The terms of spin 2 of g⁶ with Coulomb repulsion in a trap: a test of Hund's first rule by pair counting

Six electrons occupy the 18 states of one l = 4 shell, without spin–orbit coupling. With n_λ the number of pairs of orbital angular momentum λ,
H = 100 n₀ + 37 n₁ + 25 n₂ − 2 n₃ − 5 n₄ − 21 n₅ − 14 n₆ − 21 n₇ + 26 n₈,
scaled and rounded from Coulomb repulsion between nodeless oscillator orbitals, less its monopole part. Bound E, the lowest of the 82 terms of spin 2, and compare it with the term that Hund's rules pick.

Bounds are rounded outwards (lower ones down, upper ones up), the certificate's collected terms down, and the distance to Hund's term up. Gaps and percentages come from the printed numbers.

Hund's term ⁷M occurs once and contains the determinant with m = 4, 3, 2, 1, 0, −1 up. That has n₁ = 1, n₃ = 7/3, n₅ = 170/39 and n₇ = 95/13, so E(⁷M) ≈ −212.67. Likewise m = 4, 3, 2, 1, 0 up and m = 4 down is a ⁵T state with n₁ = 1/3, n₃ = 127/99, n₄ ≈ 0.0979, n₅ ≈ 3.37, n₆ = 34/33, n₇ ≈ 7.02 and n₈ = 73/39, so, from the unrounded numbers, E ≤ −174.5.

Minimizing ⟨H⟩ over mean n_λ ≥ 0, under conditions that every state obeys, bounds E from below. Of the 15 pairs, spin 2 makes Y = n₁ + n₃ + n₅ + n₇ = S(S + 1)/2 + 3·6·4/8 = 12 triplets. So E ≥ −294.0, at n₅ = 12 and n₆ = 3. The squares of the charge and spin multipoles of rank k ≤ 8 can't be negative: G_k = 6 + 2 Σ R_k n_λ ≥ 0 and G′_k = 18 + 2 (Σ_(λ odd) − 3 Σ_(λ even)) R_k n_λ ≥ 0, with the 6j symbol R_k = 9(−1)^λ{4 4 λ; 4 4 k}. With v particles unpaired (the seniority), the quasi-spin Casimir gives n₀ = (6 − v)(14 − v)/36. The levels divide into 12 with v = 4 and 70 with v = 6, so n₀ ≤ 5/9.

Each step imposes the violated condition that raises the bound most. Bounds come from the unrounded minima.
1. G₂ = 6 + (1540 n₀ + 1309 n₁ + 883 n₂ + 334 n₃ − 230 n₄ − 665 n₅ − 791 n₆ − 392 n₇ + 784 n₈)/770 is −7.45 there. Imposing G₂ ≥ 0 gives E ≥ −246.8, at n₃ ≈ 1.07, n₄ = 3 and n₇ ≈ 10.93. In its place, G₆ (which was −2.9) would give no gain.
2. G₄ = 6 + (2002 n₀ + 1001 n₁ − 299 n₂ − 949 n₃ − 467 n₄ + 581 n₅ + 721 n₆ − 784 n₇ + 196 n₈)/1001 is −4.97 there. Imposing G₄ ≥ 0 gives E ≥ −222.3, at n₂ = 46/25, n₅ ≈ 2.28, n₆ = 29/25 and n₇ ≈ 9.72. In its place, G₃ (which was −1.8) would give −241.1 and G′₃ (which was −1.1) would give −246.3.
3. G₃ = 6 − (770 n₀ + 539 n₁ + 167 n₂ − 191 n₃ − 365 n₄ − 245 n₅ + 119 n₆ + 392 n₇ − 196 n₈)/385 is −3.60 there. Imposing G₃ ≥ 0 gives E ≥ −221.7, at n₂ = 44/29, n₄ ≈ 1.47, n₅ ≈ 3.32, n₆ ≈ 0.0157 and n₇ ≈ 8.68.
Now all 17 hold. For a certificate, subtract the conditions with rounded multipliers, collect terms, and give all 15 pairs the lowest coefficient:
H ≥ H − 20.33 G₂ − 5.078 G₄ − 0.1712 G₃ + 9.778 (Y − 12)
≥ −270.812 + 49.526 n₀ + 7.378 n₁ + 3.277 n₂ + 3.688 n₃ + 3.279 n₄ + 3.279 n₅ + 3.279 n₆ + 3.279 n₇ + 4.218 n₈
≥ −270.812 + 15·3.277 ≥ −221.7.

The best S = 2 vector in 90 determinants, with n_λ ≈ 0.05, 0.64, 0.42, 1.51, 0.87, 3.27, 1.17, 6.57, 0.49, gives E ≤ −178.1. Its excess of 43.6 over −221.7 comes from the certificate's terms (multiplier times value in the unrounded state), led by 20.33·1.20 for G₂ (56%), 5.078·2.47 for G₄ (29%), 4.101·0.643 for n₁ (6%) and 46.249·0.0536 for n₀ (6%). The linear program (3 ms) leaves a gap of 126% of 34.6, that vector's distance to ⁷M. For O cubic in the fermion operators, O†O + OO† ≥ 0 has no three-body part. These T1 and T2 conditions (0.1 s) raise the bound to −202.7 (gap 71%).
So 9.9 ≤ E − E(⁷M) ≤ 34.6, with the lower bound from the run with T1 and T2, whose own certificate isn't printed. The terms of spin 2 obey Hund's first rule, though the linear program alone can't show it.

Lower and upper bounds on the lowest term of each spin, measured from ⁷M:
S | how many | linear program | + T1, T2 | at most
3 | 8 | −36.3 | −20.2 | 0.0
2 | 82 | −9.1 | 9.9 | 34.6
1 | 238 | 10.5 | 31.4 | 56.6
0 | 172 | 20.3 | 48.4 | 66.7
The ground state has S = 3, and a change of spin costs at least 9.9.